The vertical singlet–triplet gap of furazan, by partitioning

Furazan, C₂H₂N₂O, is the planar ring O–N–CH–CH–N, numbered 1 to 5 in that order. The ring atoms lie on a circle in the yz plane, with z pointing from its centre to O1 and numbers increasing from +z towards +y, and outside bonds are radial. Its bonds, and their symmetric copies, are O1–N2 = 1.36, N2–C3 = 1.30, C3–C4 = 1.44 and C–H = 1.09 Å. Ĥ is the Coulomb Hamiltonian of 6 π electrons (30 more are frozen) in 5 orbitals: π₁² π₂² π₃² of Hartree–Fock (RHF) in cc-pVDZ, and the 2 virtual π combinations closest to the STO-3G space. Its rounded integrals define a finite-basis problem, not the continuum one. Energies are in mEh, with totals counted from E(RHF) = −260.562 Eh. The Fock levels are π₁ −695 (54% on O1), π₂ −452 (34% on O1), π₃ −431 (36% each on N2 and N5), π₄ 167 (30% each on N2 and N5) and π₅ 299 (36% each on C3 and C4). Percentages are uncertified weights of orbitals on atoms and, below, of vectors in excitations i → a of the RHF determinant (only the largest are listed). The active orbitals are then relaxed to minimize the mean energy of the two states below (CASSCF), and keep their names.

Bound G = E(triplet) − E(singlet) between the lowest states of each spin in these orbitals (labels in C₂v), from growing sets of perturbatively selected configurations. Bounds are rounded outwards. Widths are taken from the printed bounds; other table entries, intermediate steps and diagnostics use unrounded values.

As an exception, the bounds on G come from the printed bounds on the two energies. The Ritz bound U is rounded up.

Each set starts from the heaviest configuration in its spin's lowest state, as found by an untimed diagonalization. The kept configurations give a Ritz bound U, with residual r. Replacing Ĥ's block among the others by anything smaller gives a lower bound, as a small Schur complement. Two choices are a flat floor q, and a scaled diagonal U + κ(D − U), with D each configuration's mean energy. The best q and κ are found from that whole block, and proved by Cholesky factorizations. For small r, the scaled bound is usually about U − e₂/κ, where e₂ = Σr²/(D − U) is the second-order correction.

The singlet (28 ¹A₁ states) starts from RHF's occupations. Its largest second-order terms are 17.9 (π₃² → π₄²), 14.2 (π₂ π₃ → π₄ π₅) and 8.45 (π₂² → π₄²). With a residual norm of 220.14 and q = 204, the flat bound is 103.40 − √(100.60² + 220.14²) ≈ −138.7.
kept | ms | U | ‖r‖ | q | flat bound | e₂ | κ | scaled bound | state that limits κ
1 | 3 | 2.9 | 220 | 204 | −138.7 | 61.8 | 0.34 | −120.0 | 25% π₂ → π₄
2 | 2 | −14.5 | 203 | 234 | −130.3 | 46.2 | 0.42 | −104.3 | 35% π₂ → π₄
4 | 2 | −33.1 | 168 | 290 | −107.3 | 28.3 | 0.55 | −81.8 | 31% π₂ → π₄
6 | 3 | −41.8 | 147 | 294 | −107.3 | 21.4 | 0.58 | −80.8 | 43% π₂ → π₄
9 | 3 | −55.6 | 97.0 | 306 | −84.7 | 6.84 | 0.63 | −67.3 | 48% π₂ → π₄
14 | 3 | −61.5 | 51.4 | 315 | −71.0 | 1.62 | 0.67 | −64.3 | 50% π₂ → π₄
With 9 kept, the scaled bound is 3.9 under the uncertified −63.410, and the flat one 21. Plain U − e₂ is no bound: with 1 kept it gives −58.9, above that −63.410.

The triplet (24 ³B₂ states) starts from π₃ → π₄. Its largest second-order terms are 23.3 (π₂ → π₅), 12.3 (π₁ → π₅) and 10.6 (π₃² → π₄ π₅). With a residual norm of 182.65 and q = 247, the flat bound is 208.38 − √(38.62² + 182.65²) ≈ 21.6.
kept | ms | U | ‖r‖ | q | flat bound | e₂ | κ | scaled bound | state that limits κ
1 | 3 | 169.8 | 183 | 247 | 21.6 | 74.8 | 0.23 | 37.4 | 46% π₂ → π₅
2 | 2 | 148.9 | 182 | 362 | 42.6 | 52.0 | 0.42 | 57.5 | 25% π₃² → π₄ π₅
3 | 4 | 133.2 | 156 | 379 | 56.7 | 31.0 | 0.47 | 76.3 | 26% π₂ π₃ → π₄²
5 | 4 | 120.0 | 134 | 436 | 69.2 | 19.9 | 0.61 | 88.2 | 34% π₂ π₃ → π₄²
8 | 4 | 106.4 | 93.9 | 443 | 79.5 | 9.02 | 0.65 | 91.5 | 40% π₂ π₃ → π₄²
12 | 4 | 100.4 | 60.5 | 587 | 92.0 | 4.16 | 0.71 | 93.9 | 30% π₁ π₂ → π₄ π₅
With 8 kept, the scaled bound is 3.7 under the uncertified 95.196, and the flat one 16. Plain U − e₂ is no bound: with 2 kept it gives 96.9, above that 95.196. Ignoring the signs outside the kept 8, as Gershgorin's discs do, would cut κ from 0.65 to 0.34.

Factorizations show that no other symmetry of either spin in this space falls below its bound. Row by row, with the better lower bound, G lies in [34.5, 289.8], [72.0, 253.2], [109.4, 215.0], [130.0, 200.8], [147.1, 173.7] and [155.4, 164.7]. The last is [4.22, 4.49] eV, with a width of 5.9% of the uncertified |G| = 158.6 mEh. In this space the singlet is lower, as row 1 is the first to show.